Anisotropic three-photon Rabi model with a Kerr term: fourth level of a sector

A doublet (σz = ±1, σ₊ = σ₋† = |↑⟩⟨↓|) couples to an untruncated oscillator a. In units of a's quantum,
H = a†a + 0.1σz + 0.5a†²a² + 0.1(a³σ₊ + a†³σ₋) + 0.02(a†³σ₊ + a³σ₋).
Enclose the fourth-lowest eigenvalue E among the states that H connects to |0,↓⟩ (no quanta).

Bounds are rounded outwards (lower ones down, upper ones up). Gaps and percentage errors come from the printed numbers.

a³σ₊ annihilates |0,↓⟩, and a†³σ₊ and a†³σ₋ alternately generate |0,↓⟩, |3,↑⟩, |6,↓⟩, |9,↑⟩, |12,↓⟩, …. In this chain d(n) = ⟨n|H|n⟩ and β(n) = ⟨n−1|H|n⟩², counting sites from 0.
|6j,↓⟩: d(2j) = 6j − 0.1 + 0.5(6j)(6j−1) = 18j² + 3j − 0.1, β(2j) = 0.01(6j)(6j−1)(6j−2).
|6j+3,↑⟩: d(2j+1) = (6j+3) + 0.1 + 0.5(6j+3)(6j+2) = 18j² + 21j + 6.1, β(2j+1) = 0.0004(6j+3)(6j+2)(6j+1).
Thus d = −0.1, 6.1, 20.9, 45.1, 77.9, 120.1, 170.9, 231.1, … and β = 0, 0.0024, 1.2, 0.2016, 13.2, 1.092, 48.96, 3.192, ….

For any weight q > 0, a link can lower the energy by at most qψ(n)² + (β/q)ψ(n−1)², by a completed square. So H ≥ diag R, with R(n) = d(n) − q(n) − β(n+1)/q(n+1) and q(0) = 0. For the tail, q(2j) = 0.25(6j)(6j−1) and q(2j+1) = 0.25(6j+3)(6j+2) give
R(2j) = 18j² + 3j − 0.1 − 0.25(6j)(6j−1) − 0.0016(6j+1) = 9j² + 4.4904j − 0.1016,
R(2j+1) = 18j² + 21j + 6.1 − 0.25(6j+3)(6j+2) − 0.04(6j+4) = 9j² + 13.26j + 4.44.
Beyond site 6, R(n) ≥ R(7) = 125.22 ≥ x = 44.71, so there the pivots of H − x, eliminated inwards by p(n) = d(n) − x − β(n+1)/p(n+1), are at least q(n). From q(7) = 105, rounding down:
p(6): 126.19 − 3.192/105 → 126.159
p(5): 75.39 − 48.96/126.159 → 75.001
p(4): 33.19 − 1.092/75.001 → 33.175
p(3): 0.39 − 13.2/33.175 → −0.008
p(2): −23.81 + 0.2016/0.008 → 1.39
p(1): −38.61 − 1.2/1.39 → −39.474
p(0): −44.81 + 0.0024/39.474 → −44.81
With three negative pivots, Sylvester's law of inertia allows at most three levels below x, so E ≥ 44.71.

Cutting the chain after site 6 can only raise each level (Ritz). At x = 44.712, rounding up:
p(6): 126.188 → 126.188
p(5): 75.388 − 48.96/126.188 → 75.001
p(4): 33.188 − 1.092/75.001 → 33.174
p(3): 0.388 − 13.2/33.174 → −0.009
p(2): −23.812 + 0.2016/0.009 → −1.412
p(1): −38.612 + 1.2/1.412 → −37.762
p(0): −44.812 + 0.0024/37.762 → −44.811
Four are negative, so E < 44.712.

Likewise, with more digits and enough sites to converge, for levels 1 to 5:
level | uncoupled | lower | upper
1 | −0.1 | −0.1004 | −0.1003
2 | 6.1 | 6.0197 | 6.0198
3 | 20.9 | 20.9722 | 20.9723
4 | 45.1 | 44.7105 | 44.7106
5 | 77.9 | 78.2715 | 78.2716
Levels 1 and 2 stay at least 6.12 apart.

Levels 3 to 5 have the mean spacing D ≈ 28.6. Each row is a separate certificate, whose pivots keep more digits than the worked ones.
last site kept | lower (pivots) | upper (chain cut there) | gap/D | time
3 | 44.70 | 45.11 | 0.014 | 6 ms
4 | 44.71051 | 44.71076 | 8.7e-6 | 5 ms
5 | 44.7105855 | 44.7105871 | 5.6e-8 | 5 ms
6 | 44.7105861609 | 44.7105861612 | 1.0e-11 | 5 ms

The uncertified eigenvector's largest weight is 99% on |9,↑⟩, with ⟨a†a⟩ ≈ 9.03 and ⟨σz⟩ ≈ 0.976. Second-order perturbation theory about site 3 gives 45.1 + 0.2016/24.2 − 13.2/32.8 ≈ 44.7059, which is too low by 0.016% of D.